Replacing an exponential by a rational function for a Yukawa well in two dimensions

(a) A particle in two dimensions has H = −∇² + V with V = 1/r − 60e^(−r)/r (ħ²/2m = 1). E₀ is its lowest energy with angular momentum ℓ = 1. Enclose E₀ using only rational arithmetic for the lower bound.
(b) As in (a), with V = 2/r − 60e^(−r)/r.
(c) As in (a), with V = 4/r − 60e^(−r)/r.

Bounds are rounded outwards (lower ones down, upper ones up). Gaps and percentages come from the rounded numbers as printed.

(a) Writing ψ = re^(iθ)f(r) makes f a radial function in 4 dimensions, with ∇²f = f″ + 3f′/r and weight r³.

For real W(r), integrating ‖f′ + Wf‖² by parts gives H = A†A + U, with A = d/dr + W and U = V + div W − W², where div W = W′ + 3W/r (it is enough to treat f that vanish near r = 0). As A†A ≥ 0, E₀ ≥ inf U, and a number lies under U if the difference can be written with no negative term. Cutting the series of e^r makes the well deeper, so V may be replaced by a rational function under it.

With V ≥ 1/r − 60/(r + r²) and W = 5(58r + 63)/(16(r + 1)),
  div W − W² = −5(16820r³ + 33756r² + 14117r − 3024)/(256r(r + 1)²)
  r(r + 1)²(U + 998/3) = 797r³/192 + 1351r²/192 − 811r/768 + 1/16 = (r − 1/10)²(797r/192 + 25/4) + 97r²/60 + 61r/400 ≥ 0
so E₀ ≥ −998/3 > −332.67.

With V ≥ 1/r − 60/(r + r² + r³/2) and W = (545r + 592)/(30(r + 1)),
  div W − W² = −(297025r³ + 596230r² + 249544r − 53280)/(900r(r + 1)²)
  r(r + 1)²(r² + 2r + 2)(U + 6609/20) = 19r⁵/45 + 4r⁴/15 + 49381r³/900 + 22231r²/450 − 4159r/450 + 2/5 = (r − 1/12)²(19r³/45 + 91r²/270 + 1288r/25 + 288/5) + 36731r³/10800 + 15029r²/38880 ≥ 0
so E₀ ≥ −6609/20 = −330.45.

Upper bound. With the true V, f = e^(−ar) has ⟨H⟩ = a² + 2a/3 − 40a(2a/(2a + 1))³, least near a = 19.6. For a = 39/2, E₀ ≤ 1521/4 + 13 − 780(39/40)³ < −329.70.

So −330.45 ≤ E₀ ≤ −329.70, a gap of 0.20% of the kinetic energy (384). Numerically (uncertified) E₀ ≈ −329.710. On the same scale the lower bounds −332.67 and −330.45 miss it by 0.77% and 0.19%, and the upper by 0.0026%.

(b) With V ≥ 2/r − 60/(r + r²) and W = (141r + 155)/(8(r + 1)),
  div W − W² = −(19881r³ + 40326r² + 17033r − 3720)/(64r(r + 1)²)
  r(r + 1)²(U + 1279/4) = 583r³/64 + 365r²/32 − 153r/64 + 1/8 = (r − 1/10)²(583r/64 + 25/2) + 233r²/320 + 117r/6400 ≥ 0
so E₀ ≥ −1279/4 = −319.75.

With V ≥ 2/r − 60/(r + r² + r³/2) and W = (89r + 97)/(5(r + 1)),
  div W − W² = −(7921r³ + 15931r² + 6659r − 1455)/(25r(r + 1)²)
  r(r + 1)²(r² + 2r + 2)(U + 7938/25) = 17r⁵/25 + 29r⁴/25 + 1403r³/25 + 1253r²/25 − 232r/25 + 2/5 = (r − 1/12)²(17r³/25 + 191r²/150 + 1152r/25 + 288/5) + 4099r³/400 + 4129r²/21600 ≥ 0
so E₀ ≥ −7938/25 = −317.52.

Upper bound. With the true V, f = e^(−ar) has ⟨H⟩ = a² + 4a/3 − 40a(2a/(2a + 1))³, least near a = 19.3. For a = 58/3, E₀ ≤ 3364/9 + 232/9 − (2320/3)(116/119)³ < −316.752.

So −317.520 ≤ E₀ ≤ −316.752, a gap of 0.21% of the kinetic energy (371). Numerically (uncertified) E₀ ≈ −316.7592. On the same scale the lower bounds −319.750 and −317.520 miss it by 0.81% and 0.21%, and the upper by 0.0019%.

(c) With V ≥ 4/r − 60/(r + r²) and W = 17(10r + 11)/(10(r + 1)),
  div W − W² = −17(1700r³ + 3440r² + 1437r − 330)/(100r(r + 1)²)
  r(r + 1)²(U + 589/2) = 11r³/2 + 41r²/5 − 179r/100 + 1/10 = (r − 1/10)²(11r/2 + 93/10) + 3r/200 + 7/1000 ≥ 0
so E₀ ≥ −589/2 = −294.5.

With V ≥ 4/r − 60/(r + r² + r³/2) and W = (111r + 112)/(3(r² + 2r + 2)),
  div W − W² = −(11655r³ + 22530r² + 8536r − 2016)/(9r(r² + 2r + 2)²)
  (r² + 2r + 2)²(U + 585/2) = 585r⁴/2 + 1174r³ + 1061r² − 754r/3 + 122/9 = (r − 1/10)²(585r²/2 + 2465r/2 + 51863/40) + 8(r − 1303/4800)² + 277/960000 ≥ 0
so E₀ ≥ −585/2 = −292.5.

Upper bound. With the true V, f = e^(−ar) has ⟨H⟩ = a² + 8a/3 − 40a(2a/(2a + 1))³, least near a = 18.6. For a = 37/2, E₀ ≤ 1369/4 + 148/3 − 740(37/38)³ < −291.519.

So −292.500 ≤ E₀ ≤ −291.519, a gap of 0.28% of the kinetic energy (345). Numerically (uncertified) E₀ ≈ −291.5285. On the same scale the lower bounds −294.500 and −292.500 miss it by 0.86% and 0.28%, and the upper by 0.0028%.